Ground-state conditions on ⟨ZZ⟩ for the spin-1/2 XYZ model in a field on a modulated pyrochlore lattice, J = (1, 0.5, −0.5, 1), η = 0.8, Δ = −0.3, h = 1.2

Spins 1/2 with Pauli matrices X, Y, Z sit on an infinite pyrochlore lattice with a periodic pattern of couplings. Its 3D cell has eight sites (A1 to A4, B1 to B4), and A4(0,0,1) is A4 shifted by (0,0,1) cells. Each cell's 24 bonds form four symmetry classes:
class 1, J₁ = 1: A1–A2, A1–A3, A2–A4, A3–A4(0,0,1) (making chains)
class 2, J₂ = 0.5: A1–B1, A1–B1(1,0,0), A2–B3, A2–B3(0,1,0), A3–B4, A3–B4(0,−1,0), A4–B2, A4–B2(−1,0,0) (making chains)
class 3, J₃ = −0.5: B1–B3(−1,1,0), B1–B4, B2–B3, B2–B4(1,−1,−1) (making chains)
class 4, J₄ = 1: A1–B3(0,1,0), A1–B4, A2–B1(1,0,0), A2–B2, A3–B1, A3–B2(−1,0,1), A4–B3, A4–B4(0,−1,−1) (making chains)
H = Σ J (XᵢXⱼ + η YᵢYⱼ + Δ ZᵢZⱼ) − h Σ Zᵢ counts each bond once, with η = 0.8, Δ = −0.3 and h = 1.2. Bound z₂, the mean of ⟨ZZ⟩ over the class-2 bonds, from both sides, for every periodic state that has the least energy per site, e.

Bounds and ranges are rounded outwards (lower ends down, upper ends up). Widths and percentages come from the printed numbers.

Let x₁, x₂, x₃, x₄ be the means of ⟨XX⟩ over each class, y₁, y₂, y₃, y₄ those of ⟨YY⟩ over each class, z₁, z₂, z₃, z₄ those of ⟨ZZ⟩ over each class and m(A), m(B) those of ⟨Z⟩ over each letter's sites. Then e = 0.5 x₁ + 0.5 x₂ − 0.25 x₃ + x₄ + 0.4 y₁ + 0.4 y₂ − 0.2 y₃ + 0.8 y₄ − 0.15 z₁ − 0.15 z₂ + 0.075 z₃ − 0.3 z₄ − 0.6 m(A) − 0.6 m(B). A ground state is stationary, ⟨[H, O]⟩ = 0 for any local O. It is also stable, ⟨P†[H, P]⟩ ≥ 0, as no local operator P can lower its energy (Bratteli–Kishimoto–Robinson). Both conditions are linear in the state, so they survive averaging over symmetries.

Call A1 site 0 and its neighbours A2, A3, B1, B1(1,0,0), B4, B3(0,1,0) sites 1 to 6. Then
  [H, X₀]/2i = −1.2 Y₀ − 0.3 Y₀Z₁ − 0.3 Y₀Z₂ − 0.15 Y₀Z₃ − 0.15 Y₀Z₄ − 0.3 Y₀Z₅ − 0.3 Y₀Z₆ − 0.8 Z₀Y₁ − 0.8 Z₀Y₂ − 0.4 Z₀Y₃ − 0.4 Z₀Y₄ − 0.8 Z₀Y₅ − 0.8 Z₀Y₆
  [H, Y₀]/2i = 1.2 X₀ + 0.3 X₀Z₁ + 0.3 X₀Z₂ + 0.15 X₀Z₃ + 0.15 X₀Z₄ + 0.3 X₀Z₅ + 0.3 X₀Z₆ + Z₀X₁ + Z₀X₂ + 0.5 Z₀X₃ + 0.5 Z₀X₄ + Z₀X₅ + Z₀X₆
For P = aX₀ + ibY₀, stability reads a²(1.2 m(A) + 0.6 z₁ + 0.3 z₂ + 0.6 z₄ − 1.6 y₁ − 0.8 y₂ − 1.6 y₄) + 2ab(−1.2 − 0.6 m(A) − 0.9 m(B)) + b²(1.2 m(A) + 0.6 z₁ + 0.3 z₂ + 0.6 z₄ − 2x₁ − x₂ − 2x₄) ≥ 0 for all real a and b. In particular a = ±b gives 1.2 m(A) + 1.2 z₁ + 0.6 z₂ + 1.2 z₄ − 1.6 y₁ − 0.8 y₂ − 1.6 y₄ − 2x₁ − x₂ − 2x₄ − 2.4 − 1.8 m(B) ≥ 0 and 3.6 m(A) + 1.2 z₁ + 0.6 z₂ + 1.2 z₄ − 1.6 y₁ − 0.8 y₂ − 1.6 y₄ − 2x₁ − x₂ − 2x₄ + 2.4 + 1.8 m(B) ≥ 0.

Any state bounds e from above. These repeat a unit along the given cell vectors, perhaps with commuting or disjoint gates on top, so that interval arithmetic can evaluate them on the infinite lattice.
optimized unit | repeated by | e ≤
eight unentangled spins | (1,0,0) (0,1,0) (0,0,1) | −1.8344
eight spins with 24 commuting gates exp(−iθSᶻSᶻ), one a bond, in local axes | (1,0,0) (0,1,0) (0,0,1) | −1.8455
one 16-site cluster | (1,1,0) (1,−1,0) (0,0,1) | −1.8418
one 16-site cluster joined by four 4-site gates | (1,1,0) (1,−1,0) (0,0,1) | −1.8480

The matrix ⟨P†Q⟩ over any list of operators is positive semidefinite in every state. A ground state averaged over symmetries keeps its energy, so entries can be equated under translations and 8 point operations, and many vanish or coincide by spin symmetries and time reversal. Optimizing over the remaining entries, or moments, is a semidefinite program, whose dual certificate is verified in interval arithmetic. Lists are centred on A1 and B1, with 1 included, and reach is the sum of an operator's sites' distances from the centre, in bonds. This positivity uses X, Y, Z to reach 1 (21+21); H's own bond strings to reach 2 (36+36); other Pauli strings on bonds to reach 2 (72+72). Stability uses X, Y, Z to reach 1 (21+21); bond strings to reach 1 (54+54). The equations come from those short products O of two listed operators whose commutator needs no new moment. Each row minimizes and maximizes z₂, and also e where no trial energy is assumed.
row | constraints | moments | equations | z₂ | width, of the possible 2 | e | seconds for z₂
1 | positivity, and e at most the unentangled state's | 871 | 0 | 0.032 to 0.652 | 31% | ≥ −1.9029 | 0.7
2 | positivity, and e at most the best trial state's | 871 | 0 | 0.068 to 0.600 | 27% | ≥ −1.9029 | 1
3 | positivity and stationarity, with no trial state | 871 | 18 | −1.000 to 1.000 | 100% | −1.9026 to 2.2570 | 0.8
4 | row 3, and stability for P on one site | 871 | 18 | −0.309 to 0.998 | 65% | −1.9026 to −0.0194 | 0.9
5 | row 3, and stability for sums of one-site operators | 1087 | 36 | −0.191 to 0.994 | 59% | −1.9026 to −1.1950 | 2
6 | row 5, with bond strings in those sums | 1429 | 90 | −0.018 to 0.994 | 51% | −1.9026 to −1.5722 | 5
7 | row 6 without stationarity | 1429 | 0 | −0.021 to 0.994 | 51% | −1.9028 to −1.5680 | 5
8 | row 6, and e at most the best trial state's | 1429 | 90 | 0.087 to 0.594 | 25% | ≥ −1.9026 | 5
9 | row 8 with longer lists | 2185 | 98 | 0.140 to 0.587 | 22% | ≥ −1.8818 | 12

Row 9 takes X, Y, Z to reach 2 (75+75) for positivity. The trial energy alone (row 2) leaves a window of 0.532, stability and stationarity alone (row 6) leave 1.012, and together (row 8) they leave 0.507. With no wavefunction at all, the conditions prove e ≤ −1.5722, which is weaker than even the unentangled state.

The rows' certificates aren't printed. Row 9 gives the best lower bound on e, and a trial state the best upper one. So −1.8818 ≤ e ≤ −1.8480, which is 0.0136 to 0.0474 below the unentangled state's −1.8344. Diagonalizing 16 sites with periods (1,1,0) (1,−1,0) (0,0,1) gives an uncertified −1.8533.
The result is 0.140 ≤ z₂ ≤ 0.587, from row 9. The unentangled state has 0.522, and the best trial state has 0.437. Row 8 also bounds other symmetry-averaged means:
mean | proved range
x₁ | −0.161 to 0.457
x₂ | −0.555 to −0.083
x₃ | 0.294 to 0.784
XX on A1–A4 (2 steps apart) | −0.535 to 0.586
XX on A1–B3 (2 steps apart) | −0.646 to 0.506

At other fields, row 6 needs no trial state to give:
h | z₂ | e | width of e's range, relative to its lower end
0.45 | −0.651 to 0.849 | −1.5251 to −0.4926 | 68%
0.7 | −0.467 to 0.917 | −1.6213 to −0.8100 | 50%
0.95 | −0.249 to 0.991 | −1.7492 to −1.2086 | 31%
1.45 | 0.180 to 0.995 | −2.0678 to −1.9052 | 7.9%
1.7 | 0.365 to 0.996 | −2.2478 to −2.2199 | 1.2%
2.2 | 0.976 to 0.997 | −2.7345 to −2.7300 | 0.16%